Quenched free energy of a disordered hard-core gas on a chain

No two neighbouring sites of an infinite chain may both be occupied. A step adds a site, with weight u if occupied or v if empty. Steps are independently of type A with (u, v) = (1, 3) or B with (u, v) = (6, 4), with probabilities 3/4 and 1/4. Bound γ = lim ⟨ln Z⟩/N = −βf per step.

Bounds are rounded outwards (lower ones down, upper ones up), as are the least and greatest ratios below. Gaps come from the printed numbers.

The state is the last site, empty or occupied. From the old state (row) to the new (column), the transfer matrices are A = [3 1; 3 0] and B = [4 6; 4 0].

By Jensen, averaging Z itself bounds γ from above: (3/4)A + (1/4)B = [13 9; 13 0]/4 has the characteristic polynomial 16λ² − 52λ − 117 and top eigenvalue (13 + 7√13)/8 ≈ 4.7799, so γ ≤ 1.5645. Multiplying each type's matrix by some c > 0 only adds ⟨ln c⟩ to γ, but can improve this annealed bound (Morita). Annealing shifts the types' frequencies to 0.605 and 0.395, and c = (2, 1) counters that. It gives [11 6; 11 0]/2, with eigenvalue (11 + √385)/4 ≈ 7.6554, and subtracting (3/4) ln 2 leaves γ ≤ 1.5156. Such weights on runs of 2, 3 and 4 steps give 1.515202, 1.5151755 and 1.5151735. From below, ln Z is convex in the entries' logarithms, so each entry may be replaced by its geometric mean: [3.2237 1.5651; 3.2237 0] has eigenvalue 4.3765, and γ ≥ 1.4762.

End the product of matrices with the column e = (4, 3), which doesn't change γ. A step M after the k steps W multiplies Z by a weighted mean of the ratios of WMe's components to We's, whatever came earlier. So the mean logarithms of the least and greatest ratio bound γ.
k = 0: Ae = (15, 12): 15/4 to 4; Be = (34, 16): 16/3 to 17/2. So (3/4) ln(15/4) + (1/4) ln(16/3) ≤ γ ≤ (3/4) ln 4 + (1/4) ln(17/2), or 1.409 ≤ γ ≤ 1.575.
k = 1: AAe = (57, 45): 15/4 to 19/5; ABe = (118, 102): 118/15 to 17/2; BAe = (132, 60): 15/4 to 66/17; BBe = (232, 136): 116/17 to 17/2. So (3/4) ln(15/4) + (3/16) ln(118/15) + (1/16) ln(116/17) ≤ γ ≤ (9/16) ln(19/5) + (1/4) ln(17/2) + (3/16) ln(66/17), or 1.498 ≤ γ ≤ 1.541.
k = 2: AAAe = (216, 171): 72/19 to 19/5; AABe = (456, 354): 118/15 to 8; ABAe = (456, 396): 228/59 to 66/17; ABBe = (832, 696): 116/17 to 416/59; BAAe = (498, 228): 83/22 to 19/5; BABe = (1084, 472): 118/15 to 271/33; BBAe = (888, 528): 111/29 to 66/17; BBBe = (1744, 928): 116/17 to 218/29. So 1.508 ≤ γ ≤ 1.520.
k = 3: AAAAe = (819, 648): 72/19 to 91/24; AAABe = (1722, 1368): 287/36 to 8; AABAe = (1764, 1368): 228/59 to 147/38; AABBe = (3192, 2496): 7 to 416/59; ABAAe = (1722, 1494): 83/22 to 287/76; ABABe = (3724, 3252): 49/6 to 271/33; ABBAe = (3192, 2664): 111/29 to 399/104; ABBBe = (6160, 5232): 385/52 to 218/29; BAAAe = (1890, 864): 72/19 to 315/83; BAABe = (3948, 1824): 658/83 to 8; BABAe = (4200, 1824): 228/59 to 3.875; BABBe = (7504, 3328): 6.922 to 416/59; BBAAe = (3360, 1992): 83/22 to 140/37; BBABe = (7168, 4336): 896/111 to 271/33; BBBAe = (6720, 3552): 111/29 to 420/109; BBBBe = (12544, 6976): 784/109 to 218/29. The unrounded ratios give 1.5140 ≤ γ ≤ 1.5169.

Gaps are relative to the plain annealed bound's excess over the last row's midpoint, 0.0493.
k | sequences | γ ≥ | γ ≤ | gap | time
3 | 16 | 1.5140 | 1.5169 | 5.9% | <0.01 s
4 | 32 | 1.51473 | 1.51546 | 1.5% | <0.01 s
5 | 64 | 1.51509 | 1.51529 | 0.41% | <0.01 s
6 | 128 | 1.515144 | 1.515193 | 0.099% | <0.01 s
7 | 256 | 1.515168 | 1.515181 | 0.026% | <0.01 s
8 | 512 | 1.5151713 | 1.5151746 | 0.0067% | <0.01 s
10 | 2,048 | 1.51517317 | 1.51517339 | 0.00045% | 0.01 s

The periodic chain AABA = [396 60; 306 48] grows at 1.5231 per step, above γ. Long pure stretches, with eigenvalues (3 + √21)/2 and 2 + 2√7, give 1.4962, below γ.